The anatomy of a DQG certificate for quartet TiF, (11e, 10o)

The bond length is set to 1.77 Å. H is the Coulomb Hamiltonian of 11 electrons in the 10 natural orbitals of a ⁴A₂ CASSCF/def2-SVP solution, with 10 inner orbitals (6 a₁, 2 b₁, 2 b₂) kept full. This finite model is defined by its integrals in double precision, and its lower bounds say nothing about the continuum.

Orbitals (C2v labels; main atomic weights; outer means beyond the valence shells):
1 (a₁): F 2sσ
2 (a₁): σ on F; F 2p 86%
3 (b₁), 4 (b₂): F 2pπ
5 (a₁): Ti 4sσ
6 (a₁), 7 (a₂): Ti 3dδ
8 (b₁), 9 (b₂): outer F pπ
10 (a₁): partly outer F pσ

The determinant Φ with occupations |2222111000⟩ and unpaired spins up lies at −947.7003 hartree. E is H's lowest quartet eigenvalue, in millihartree (mEh) from there, and −E will be called the correlation energy. Which spin and symmetry blocks of the D, Q and G conditions carry the lower bound, and which squares hold its slack?

Energy bounds are rounded outwards (lower ones down, upper ones up). The gaps and percentages that follow come from the printed numbers, except the channels' shares in Φ and Ψ, which are rounded to add up to 100%.

⟨H⟩ is linear in the one- and two-electron density matrices (the moments), so its minimum under conditions that every state obeys is a lower bound, here certified in interval arithmetic. The minimizing moments are called the optimum. With annihilators a, occupations n = a†a and their total N, ⟨B†B⟩ ≥ 0 for any linear combination B of monomials aa (D), a†a† (Q) or a†a (G). For aaa (T1) or a†aa (T2), the three-electron terms cancel in ⟨B†B + BB†⟩ ≥ 0. T2′ is ⟨B†B + CC†⟩ ≥ 0, where C is of type a†aa and B adds single annihilators to it. The moments are averaged over the quartet (Φ's and Ψ's below, too), and obey the sum rules ⟨S²⟩ = 15/4 and ⟨X(N − 11)⟩ = 0 for X = 1 or a†a. So the 11 electrons form 16 singlet and 39 triplet pairs, and the 9 holes 21/2 and 51/2. The singlet operators are P(p,q) = (a_p↑a_q↓ + a_q↑a_p↓)/√2, P(p,p) = a_p↑a_p↓ and C(p,q) = (a†_p↑a_q↑ + a†_p↓a_q↓)/√2, and the triplets are represented by R(p,q) = a_p↑a_q↑ and M(p,q) = a†_p↑a_q↓. Each condition thus splits into a singlet and a triplet channel, which are matrices with a row for each operator.

Full CI (5,008 ⁴A₂ functions) gives a state Ψ with the leading weights |2222111000⟩ 0.972, |2211111110⟩ 0.0059, |2112111101⟩ 0.0054, |2121111011⟩ 0.0054, |2202111200⟩ 0.0034, |2220111020⟩ 0.0034 and occupations 1.999, 1.982, 1.981, 1.981, 1.000, 1.000, 1.000, 0.020, 0.020, 0.019. Ψ proves E ≤ −98.872 and is numerically exact, so a lower bound's gap to that is its own slack. DQG gives E ≥ −104.39 in 0.8 s, a gap of 5.518 mEh, or 5.6% of the correlation energy.

The multipliers found write H − L = Σ w B†B, with L the bound and w ≥ 0 in mEh, up to the sum rules and the spin average. So in Φ the squares add up to −L = 104.39 mEh. These are the largest, with the leading terms of each normalized B (all such details are uncertified).
block | terms of B that annihilate Φ | its other terms | w | ⟨B†B⟩ in Φ | product
G singlet A₁ | 0.49 C(2,10) + 0.44 C(3,8) + 0.44 C(4,9) + … | 0.33 C(6,6) + 0.33 C(7,7) + 0.26 C(5,5) − 0.12 C(2,2) − 0.12 C(3,3) + … | 2687 | 0.028 | 75.2
G singlet A₁ | −0.43 C(2,10) − 0.27 C(3,8) − 0.27 C(4,9) + … | 0.50 C(6,6) + 0.50 C(7,7) + 0.20 C(5,5) − 0.20 C(1,1) − 0.14 C(2,2) + … | 611 | 0.013 | 7.94
G triplet A₁ | 0.42 M(2,10) + 0.35 M(3,8) + 0.35 M(4,9) + … | −0.03 M(10,2) − 0.03 M(8,3) − 0.03 M(9,4) + … | 1330 | 0.0034 | 4.52
Q singlet A₁ | 0.97 P†(1,1) + … | 0.02 P†(8,8) + 0.02 P†(9,9) + 0.02 P†(10,10) | 1993 | 0.0015 | 2.99
That is 87% of the sum.

In Ψ they add up to the gap, and the bound would be exact if every B annihilated Ψ. These are the largest there.
block | terms of B that annihilate Φ | its other terms | w | ⟨B†B⟩ in Ψ | product
G singlet A₁ | 0.49 C(2,10) + 0.44 C(3,8) + 0.44 C(4,9) + … | 0.33 C(6,6) + 0.33 C(7,7) + 0.26 C(5,5) − 0.12 C(2,2) − 0.12 C(3,3) + … | 2687 | 0.00020 | 0.537
G singlet A₁ | −0.43 C(2,10) − 0.27 C(3,8) − 0.27 C(4,9) + … | 0.50 C(6,6) + 0.50 C(7,7) + 0.20 C(5,5) − 0.20 C(1,1) − 0.14 C(2,2) + … | 611 | 0.00049 | 0.299
D triplet A₁ | 0.60 R(2,10) + 0.57 R(3,8) + 0.57 R(4,9) + … | none above 0.01 | 2197 | 0.00014 | 0.308
Q singlet A₁ | 0.97 P†(1,1) + … | 0.02 P†(8,8) + 0.02 P†(9,9) + 0.02 P†(10,10) | 1993 | 0.00013 | 0.259
That is 25% of the sum.

Each channel's share of those two sums, over all its squares before rounding, and the bound without it:
channel | rows | in Φ | in Ψ | E ≥ without it | factor on the gap
D singlet | 55 | 3% | 7% | −108.17 | ×1.69
D triplet | 45 | < 1% | 13% | −109.60 | ×1.94
Q singlet | 55 | 5% | 7% | −116.41 | ×3.18
Q triplet | 45 | < 1% | 1% | −104.59 | ×1.04
G singlet | 100 | 81% | 52% | −1452 | ×245
G triplet | 100 | 11% | 20% | −118.44 | ×3.55

Without the G singlet, the optimum violates G, for example on orbitals 3, 4 [F 2pπ] and 6, 7 [Ti 3dδ]. Take B₁ = a†₄↑a₆↑ and B₂ = a†₃↑a₇↑.
rounded mean of | Ψ | optimum
B₁†B₁ = (1−n₄↑)n₆↑ = n₆↑ − n₄↑n₆↑ | 0.005 | −0.018
B₂†B₂ = (1−n₃↑)n₇↑ = n₇↑ − n₃↑n₇↑ | 0.005 | −0.018
B₁†B₂ = a†₆↑a₄↑a†₃↑a₇↑ = −a†₃↑a†₆↑a₇↑a₄↑ | 0.000 | −0.095
The last column's −0.018 for B₁ is already impossible, and the cross term makes it worse. For B = B₁ + B₂, ⟨B†B⟩ = −0.018 − 0.018 − 2×0.095 = −0.226, against 0.010 in Ψ.

Without the G triplet, the optimum violates G, for example on orbitals 2 [σ on F] and 10 [partly outer F pσ]. Take B₁ = a†₂↑a₂↓ and B₂ = a†₁₀↑a₁₀↓.
rounded mean of | Ψ | optimum
B₁†B₁ = (1−n₂↑)n₂↓ = n₂↓ − n₂↑n₂↓ | 0.006 | 0.001
B₂†B₂ = (1−n₁₀↑)n₁₀↓ = n₁₀↓ − n₁₀↑n₁₀↓ | 0.006 | 0.001
B₁†B₂ = a†₂↓a₂↑a†₁₀↑a₁₀↓ = a†₂↓a†₁₀↑a₁₀↓a₂↑ | −0.005 | −0.006
In the last column the cross term's size exceeds the Cauchy–Schwarz limit √(0.001×0.001) = 0.001. For B = B₁ + B₂, ⟨B†B⟩ = 0.001 + 0.001 − 2×0.006 = −0.010, against 0.002 in Ψ.

Without the Q singlet, the optimum violates Q, for example on orbital 5 [Ti 4sσ]. For B = a†₅↑a†₅↓, B†B = (1−n₅↑)(1−n₅↓) = 1 − n₅↑ − n₅↓ + n₅↑n₅↓ has the rounded mean 0.000 in Ψ, but −0.040 in that optimum.

Without the D triplet, the optimum violates D, for example on orbitals 3 [F 2pπ] and 8 [outer F pπ]. For B = a₈↑a₃↑, B†B = n₃↑n₈↑ has the rounded mean 0.000 in Ψ, but −0.002 in that optimum.

Without the D singlet, the optimum violates D, for example on orbitals 6 [Ti 3dδ] and 10 [partly outer F pσ]. Take B₁ = a₆↓a₆↑ and B₂ = a₁₀↓a₁₀↑.
rounded mean of | Ψ | optimum
B₁†B₁ = n₆↑n₆↓ | 0.000 | 0.006
B₂†B₂ = n₁₀↑n₁₀↓ | 0.004 | 0.005
B₁†B₂ = a†₆↑a†₆↓a₁₀↓a₁₀↑ | 0.000 | −0.052
In the last column the cross term's size exceeds the Cauchy–Schwarz limit √(0.006×0.005) = 0.005. For B = B₁ + B₂, ⟨B†B⟩ = 0.006 + 0.005 − 2×0.052 = −0.093, against 0.004 in Ψ.

Dropping a single symmetry block of G gives these lower bounds, and factors on the gap.
symmetry | rows | singlet | triplet
A₁ | 34 | −1370 (×230) | −117.98 (×3.46)
A₂ | 18 | −108.29 (×1.71) | −104.59 (×1.04)
B₁ | 24 | −108.89 (×1.82) | −104.42 (×1.01)
B₂ | 24 | −108.89 (×1.82) | −104.42 (×1.01)

Adding three-index channels to DQG, one at a time:
added | rows | E ≥ | gap closed | seconds
T1 doublet | 330 | −101.46 | 53% | 1.4
T1 quartet | 120 | −103.03 | 25% | 0.8
T2′ doublet | 1010 | −99.121 | 95% | 11
T2′ quartet | 450 | −101.67 | 49% | 1.9
all four | 1910 | −99.121 | 95% | 15